The one-dimensional exponential model of [Be–H–He]³⁺

Four electrons on a continuous line repel by w(r) = exp(−r/2), in atomic units. Fixed nuclei of charges 4, 1 and 2 at x = −2.25, 0.75 and 2.25 attract each with v(x) = −4 exp(−|x + 2.25|/2) − exp(−|x − 0.75|/2) − 2 exp(−|x − 2.25|/2). E is the lowest singlet, and E′ the lowest triplet. Nuclear repulsion is not included.

Bounds, including those on v, orbital energies and Onsager's cost, are rounded outwards (lower ones down, upper ones up). Gaps and the percentage recovered come from the printed numbers.

Cutting the line at ±10 with Neumann conditions can only lower E, and v ≥ −0.093 outside. With one, two, three or four electrons out there, their repulsion dropped and the rest bounded as below, the energy is at least −8.072 − 0.093 = −8.165, −5.984 − 2 × 0.093 = −6.170, −3.338 − 3 × 0.093 = −3.617 or −4 × 0.093 = −0.372. So a lower bound for |x| < 10 holds on the whole line, up to −8.165.

At the nuclei, v(−2.25) = −4 − exp(−1.5) − 2 exp(−2.25) = −4.434, v(0.75) = −4 exp(−1.5) − 1 − 2 exp(−0.75) = −2.837 and v(2.25) = −4 exp(−2.25) − exp(−0.75) − 2 = −2.894. Inside the cuts, orbitals 1 to 6 have energies of at least −3.338, −2.548, −2.167, −1.691, −1.217, −0.811. Dropping w gives E ≥ −2 × 3.338 − 2 × 2.548 = −11.772.

Onsager: w is positive definite, so the four electrons with countercharges 1.7, 1 and 0.7 at −2.25, 0.75 and 2.25 have energy ≥ 0, self-terms included. In place of their repulsion, v becomes −2.3 exp(−|x + 2.25|/2) − 1.3 exp(−|x − 2.25|/2), at a cost of ½(4 + 1.7² + 1² + 0.7²)w(0) + 0.7w(1.5) + 1.7w(3) + 1.19w(4.5) ≤ 5.026. The new levels inside the cuts give E ≥ −2 × 1.685 − 2 × 1.119 − 5.026 = −10.634, recovering 52% of w's effect (about 2.19).

A preliminary trial state gives E ≤ −9.57. Bazley's inequality w ≥ P[P(w + c)⁻¹P]⁻¹P − c holds for any projection P and shift c > 0. If P keeps the orbital products with energy under the cutoff −9.57 + 6c, all others stay at or above −9.57, and a finite matrix gives the bound. Projected singly, the pairs in the orbitals (1,1,2,2), even or odd under exchange, would trade means for harmonic means:
pair | number | ⟨w⟩ | 1/⟨1/(w + 0.1)⟩ − 0.1
(1,1) even | 1 | 0.714 | 0.663
(1,2) odd | 3 | 0.305 − 0.029 ≈ 0.276 | 0.222
(1,2) even | 1 | 0.305 + 0.029 ≈ 0.334 | 0.243
(2,2) even | 1 | 0.553 | 0.424
First order is about −11.772 + 0.714 + 3 × 0.276 + 0.334 + 0.553 ≈ −9.343. The cutoff −8.97 keeps 33 singlets and gives −9.604. The best trial state's main configurations in the first eight orbitals have these uncertified weights.
orbitals | energy | in that matrix's lowest state | in the best trial state
(1,1,2,2) | −2 × 3.338 − 2 × 2.548 = −11.772 | 0.7315 | 0.7312
(1,1,2,3) | −2 × 3.338 − 2.548 − 2.167 = −11.391 | 0.1923 | 0.1906
(1,1,2,4) | −2 × 3.338 − 2.548 − 1.691 = −10.915 | 0.0456 | 0.0448
(1,2,2,3) | −3.338 − 2 × 2.548 − 2.167 = −10.601 | 0.0149 | 0.0135
(1,1,2,5) | −2 × 3.338 − 2.548 − 1.217 = −10.441 | 0.0043 | 0.0045
(1,2,2,4) | −3.338 − 2 × 2.548 − 1.691 = −10.125 | 0.0032 | 0.0037
(1,1,2,6) | −2 × 3.338 − 2.548 − 0.811 = −10.035 | 0.0020 | 0.0023
all others | – | 0.0062 | 0.0094

Rayleigh–Ritz with walls at ±10 gives upper bounds, and gaps are relative to w's effect, 2.19.
c | cutoff | Neumann states | lower | upper | gap | time
0.1 | −8.97 | 33 | −9.604 | −9.572 | 1.5% | 40 ms
0.3 | −7.77 | 107 | −9.588 | −9.576 | 0.55% | 70 ms
0.7 | −5.37 | 637 | −9.5807 | −9.5773 | 0.16% | 0.30 s
So −9.5807 ≤ E ≤ −9.5773. The trial state has ⟨Σw⟩ ≈ 2.03 and largest natural occupations 1.996, 1.968, 0.031, 0.004, with 2.018, 0.966 and 1.016 electrons nearest to x = −2.25, 0.75 and 2.25.

The same method encloses the other state.
state | bound without w (inside the cuts) | main orbitals and weight | lower | upper | minus E
lowest triplet | −11.391 | (1,1,2,3), 79% | −9.2384 | −9.2354 | [0.3389, 0.3453]

Moving the three nuclei gives:
spacings | nuclear repulsion | that plus E | E′ − E
2, 0.5 | 2w(0.5) + 4w(2) + 8w(2.5) = 5.3212 | [−6.2045, −6.2004] | [0.6985, 0.7061]
2.5, 1 | 2w(1) + 4w(2.5) + 8w(3.5) = 3.7493 | [−6.7031, −6.6995] | [0.5132, 0.5221]
3, 1.5 | 2w(1.5) + 4w(3) + 8w(4.5) = 2.68045 | [−6.9003, −6.8968] | [0.3389, 0.3453]
3.5, 2 | 2w(2) + 4w(3.5) + 8w(5.5) = 1.9423 | [−6.9754, −6.9698] | [0.2151, 0.2259]
4.5, 3 | 2w(3) + 4w(4.5) + 8w(7.5) = 1.0560 | [−6.9986, −6.9928] | [0.0878, 0.1056]
The total falls at each step outwards.